Is there a bond in the 3dπg state of an electron and the charges 0.8 and 0.8?

An electron in ℝ³ has H = −½Δ − 0.8/r_A − 0.8/r_B in atomic units, with A and B fixed R apart. In ξ = (r_A+r_B)/R and η = (r_B−r_A)/R, the level that becomes 3d in the united atom, 3dπg, has axial angular momentum m = 1, no node in ξ and one node in η. With its energy E(R), does W = E + 0.64/R have a well, or dip under its limit at infinite R?

Bounds are rounded outwards (lower ones down, upper ones up), with the well's depth and R²E rounded down, and distances after "good to" up. The percentage comes from the printed numbers.

At large R, 3dπg becomes the antisymmetric pair of n = 2 parabolic states with n₁ = 0, n₂ = 0, at −2/25. There W ≈ −2/25 − 4/(25R) + 15/(2R³) (uncertified), which attracts at long range through the charges 0.8 and −0.2 of the fragments.

With E = −2p²/R², 2r_Ar_B(H−E) is the sum of X = −∂(ξ²−1)∂ + 1/(ξ²−1) + p²(ξ²−1) − 1.6Rξ on ξ > 1 and Y = −∂(1−η²)∂ + 1/(1−η²) + p²(1−η²) on |η| < 1. X's lowest eigenvalue α and Y's second β grow with p and cancel at the level, so 3dπg lies above a trial energy exactly when α + β > 0 there. On Laguerre and Legendre series, X and Y are diagonal plus a sum of squares. Dropping the squares beyond a cut gives exact floors under α and β, and zeroing the coefficients beyond it gives ceilings.
An uncertified scan of the curve suggests three distances, and their energies the trial value W = −0.0865, where p² = 0.32R + 0.04325R²:
R = 15, p² ≈ 14.531: α ≥ −13.38 and β ≥ 13.46, so α + β ≥ 0.08.
R = 20, p² ≈ 23.700: α ≤ −17.40 and β ≤ 17.37, so α + β ≤ −0.03.
R = 25, p² ≈ 35.031: α ≥ −21.37 and β ≥ 21.49, so α + β ≥ 0.12.
So W is under −0.0865 at 20 but above it at 15 and 25, and has a minimum between. Shorter cuts at N Laguerre and L Legendre terms of the right parity show how many that takes:
N | L | W(15) ≥ | W(20) ≤ | W(25) ≥ | well? | time
2 | 2 | −0.08993 | −0.08611 | −0.12166 | undecided | 4 ms
2 | 3 | −0.08592 | −0.08670 | −0.08693 | undecided | 3 ms
2 | 4 | −0.08589 | −0.08671 | −0.08605 | yes | 3 ms
3 | 5 | −0.08583 | −0.08672 | −0.08601 | yes | 3 ms

Closer triples narrow it. W(19) is at least 3.0×10⁻⁵ under W(18) and 4.4×10⁻⁵ under W(20). W(18.8) is at least 2.3×10⁻⁶ under W(18.6) and 7.9×10⁻⁷ under W(19). W(18.84) is at least 2.8×10⁻⁸ under W(18.82) and 2.8×10⁻⁹ under W(18.86). So a minimum lies within 0.02 of 18.84, where W ≤ −0.08676.

Here are more enclosures along 3dπg. The kinetic energy T, and W's slope, which the virial theorem gives as −(W+T)/R from unrounded values, are uncertified.
R | E | W + 2/25 | T | slope
11 | [−0.13801, −0.13800] | [0.00017, 0.00019] | 0.111 | −0.0029
15 | [−0.12850, −0.12849] | [−0.00584, −0.00582] | 0.0950 | −0.00061
19 | [−0.12046, −0.12045] | [−0.00678, −0.00676] | 0.0865 | 1×10⁻⁵
24 | [−0.11285, −0.11284] | [−0.00619, −0.00617] | 0.0821 | 0.00017
30 | [−0.10650, −0.10649] | [−0.00517, −0.00515] | 0.0805 | 0.00016
47 | [−0.09698, −0.09697] | [−0.00337, −0.00335] | 0.0801 | 7.0×10⁻⁵
60 | [−0.09331, −0.09330] | [−0.00265, −0.00263] | 0.0800 | 4.3×10⁻⁵

To cover the gaps between these points, note that the product RE falls as R grows, with slope −T. So a floor under E at R keeps W ≥ −0.093 inwards as far as (RE + 0.64)/(−0.093):
E(60) ≥ −0.0934 gives RW ≥ −4.964, good to 53.4.
E(53.4) ≥ −0.095 gives RW ≥ −4.433, good to 47.7.
E(47.7) ≥ −0.0968 gives RW ≥ −3.97736, good to 42.8.
E(42.8) ≥ −0.0987 gives RW ≥ −3.58436, good to 38.6.
E(38.6) ≥ −0.1007 gives RW ≥ −3.24702, good to 35.
E(35) ≥ −0.1028 gives RW ≥ −2.958, good to 31.9.
E(31.9) ≥ −0.105 gives RW ≥ −2.7095, good to 29.2.
E(29.2) ≥ −0.1073 gives RW ≥ −2.49316, good to 26.9.
E(26.9) ≥ −0.1095 gives RW ≥ −2.30555, good to 24.8.
E(24.8) ≥ −0.1119 gives RW ≥ −2.13512, good to 23.
In all, 24 steps reach 0, the shortest 1.1 long at R = 17.5. W ≥ −0.088 takes 66 steps (0.2 s). W ≥ −0.08695 takes 180 steps (0.6 s).

As the lowest level of its symmetry, 3dπg also has a concave R²E, since in lengths scaled by R it is the minimum of expectation values that are linear in R. So its chords are floors. W ≥ −0.088 takes 10 chords, among them (coefficients rounded)
10 to 15: R²E from −14.05 to −28.92, so W ≥ 15.69/R² − 2.334/R ≥ −0.08680
15 to 17: R²E from −28.92 to −35.91, so W ≥ 23.505/R² − 2.855/R ≥ −0.08670
17 to 20: R²E from −35.91 to −47.49, so W ≥ 29.71/R² − 3.22/R ≥ −0.08725
20 to 25: R²E from −47.49 to −69.76, so W ≥ 41.59/R² − 3.814/R ≥ −0.08745
25 to 30: R²E from −69.76 to −95.85, so W ≥ 60.69/R² − 4.578/R ≥ −0.08634
The closer floor −0.086785 takes 16 chords.

So the least W for R ≤ 60 is in [−0.086785, −0.08676], a gap of 0.37% of the depth 0.00676 that comes next. 3dπg is bound by at least 0.00676 hartree (0.18 eV) against −2/25. Multiplying both charges by t, at R/t, multiplies E by t² and the repulsion by t³, so it stays bound for t < 1 + 0.00676×18.84/0.64, which is at least 1.19.